The occupation of 4π in ClBO from energy bounds alone

ClBO is linear, in the order Cl–B–O along z. It has Cl–B = 1.69 Å and B–O = 1.21 Å. Ĥ is the Coulomb Hamiltonian of 10 electrons (20 more are frozen) in 8 orbitals: 9σ² 2π⁴ 3π⁴ of Hartree–Fock (RHF) in cc-pVDZ, and the span of their 3 most occupied MP2 natural virtuals. Its rounded integrals define a finite-basis problem, not the continuum one. Energies are in mEh, with totals counted from E(RHF) = −559.139 Eh. The Fock levels are 9σ −624 (78% on O), 2π −567 (56% on Cl), 3π −496 (54% on O), 4π 457 (68% on B) and 10σ 1010. Percentages are uncertified weights of orbitals on atoms and, below, of vectors in excitations i → a of the RHF determinant (only the largest are listed).

ψ is the lowest of 326 ¹A₁ states (in C₂v), and A is the occupation of 4π, the number of electrons in that shell. Operators are projected on these states. Enclose ⟨A⟩ in ψ from the concavity of the lowest energy of Ĥ + λA, using a sharp floor under the second level and these trial states, found anew at each λ in fixed orbitals: Ritz vectors in the Hartree–Fock determinant's Krylov spaces. Bounds are rounded outwards. Widths are taken from the printed bounds; other table entries, intermediate steps and diagnostics use unrounded values.

As exceptions, the worked example's bounds on ⟨A⟩, its δ, each λ* and ratios quoted in the text come from the printed numbers. The Ritz bound U is rounded up, and Temple's L down.

The RHF value is 0. A's spectrum lies between A₋ = 0 and A₊ = 4. With ψ as a trial state, the lowest ¹A₁ level of Ĥ + λA obeys E₀(λ) ≤ E₀(0) + λ⟨A⟩. So ⟨A⟩ is enclosed by a Ritz bound U ≥ E₀(0) and Temple's L = E − σ²/(β − E) ≤ E₀(±λ), where E and σ are a trial state's mean energy and spread. β is the second level (at λ = 0, 79% 3π → 4π) rounded down, and is proved by an untimed Cholesky factorization after lifting the lowest state. λ is in mEh.

Krylov 4 (4 functions) has U = −96.75. At λ = 200, L = −84.314 − 25.213²/(664 + 84.314) ≈ −85.17, so ⟨A⟩ ≥ (−85.17 + 96.75)/200 ≈ 0.057. At λ = −100, L = −105.092 − 42.924²/(357 + 105.092) ≈ −109.08, so ⟨A⟩ ≤ (−96.75 + 109.08)/100 ≈ 0.124.
λ | E | σ | β | L | ⟨A⟩
−500 | −178.11 | 129 | −68 | −329.99 | ≤ 0.467
−200 | −115.66 | 53.2 | 253 | −123.35 | ≤ 0.133
−100 | −105.09 | 42.9 | 357 | −109.08 | ≤ 0.124
−50 | −100.69 | 38.9 | 408 | −103.68 | ≤ 0.139
−20 | −98.28 | 36.8 | 439 | −100.81 | ≤ 0.203
0 | −96.75 | 35.5 | 460 | −99.02 | –
50 | −93.20 | 32.5 | 511 | −94.95 | ≥ 0.036
100 | −89.97 | 29.8 | 562 | −91.34 | ≥ 0.054
200 | −84.31 | 25.2 | 664 | −85.17 | ≥ 0.057
500 | −71.71 | 16.0 | 968 | −71.96 | ≥ 0.049
1000 | −58.55 | 15.8 | 1169 | −58.76 | ≥ 0.037

Summed over excited states, the uncertified curvature −E₀″(0) is χ = 2×0.0911²/1016 (59% 3π² → 4π²) + 2×0.0959²/1485 (49% 3π² → 4π²) + 2×0.225²/1563 (36% 2π 3π → 4π²) + 2×0.122²/2220 (21% 3π² → 10σ²) + … ≈ 0.000167. If the uncertainty δ = U − L(0) = 2.27 and χ stayed constant, ±λ would give a width of 2δ/λ + χλ, which is least, 0.055, at λ* = √(4.54/0.000167) ≈ 160. Of the actual 0.067, rounding aside, about 54% comes from the errors of L, 35% from curvature and the rest from the error of U. Upper bounds E cannot replace L: doing so at λ = ±20 would claim [0.07323, 0.07630], and miss the true 0.07698.

For each trial space, trying round λ in a range set by λ*, the excitation gap and A's spread, and with the width in units of 0.0770, the distance from RHF's 0 to the uncertified true 0.0770:
trial | dimension | ms each | δ | λ* | best λ tried | lower | upper | width
RHF | 1 | <0.1 | 480 | 2400 | 2000, −200 | A₋ | A₊ | 52
Krylov 2 | 2 | 0.2 | 48 | 760 | 1000, −200 | 0.02 | 0.59 | 7.4
Krylov 4 | 4 | 0.3 | 2.3 | 160 | 200, −100 | 0.057 | 0.124 | 0.87
Krylov 6 | 6 | 0.4 | 0.14 | 41 | ±50 | 0.070 | 0.086 | 0.21
Krylov 8 | 8 | 0.5 | 0.012 | 12 | ±10 | 0.0750 | 0.0791 | 0.053
Krylov 12 | 12 | 0.7 | 0.00016 | 1.4 | ±1 | 0.07674 | 0.07724 | 0.0065

From Krylov 4 to Krylov 12, δ shrinks 14000-fold and the width 130-fold. The largest changes of occupation from RHF are 9σ −0.017, 2π −0.024, 3π −0.052, 4π +0.077 and 10σ +0.016 (uncertified).

Varying B–O, with new orbitals but λ kept near its best value above, Krylov 12 gives:
B–O | RHF value | β − U | δ | λ | lower | upper
1.10 Å | 0 | 600 | 8.9×10⁻⁶ | ±0.5 | 0.06775 | 0.06787
1.21 Å | 0 | 557 | 0.00016 | ±1 | 0.07674 | 0.07724
1.40 Å | 0 | 465 | 0.00021 | ±1 | 0.09460 | 0.09526
1.60 Å | 0 | 412 | 0.00041 | ±2 | 0.10659 | 0.10755
1.90 Å | 0 | 377 | 0.0079 | ±5 | 0.0869 | 0.0913

So ⟨A⟩ is higher at 1.60 Å than at any other value shown.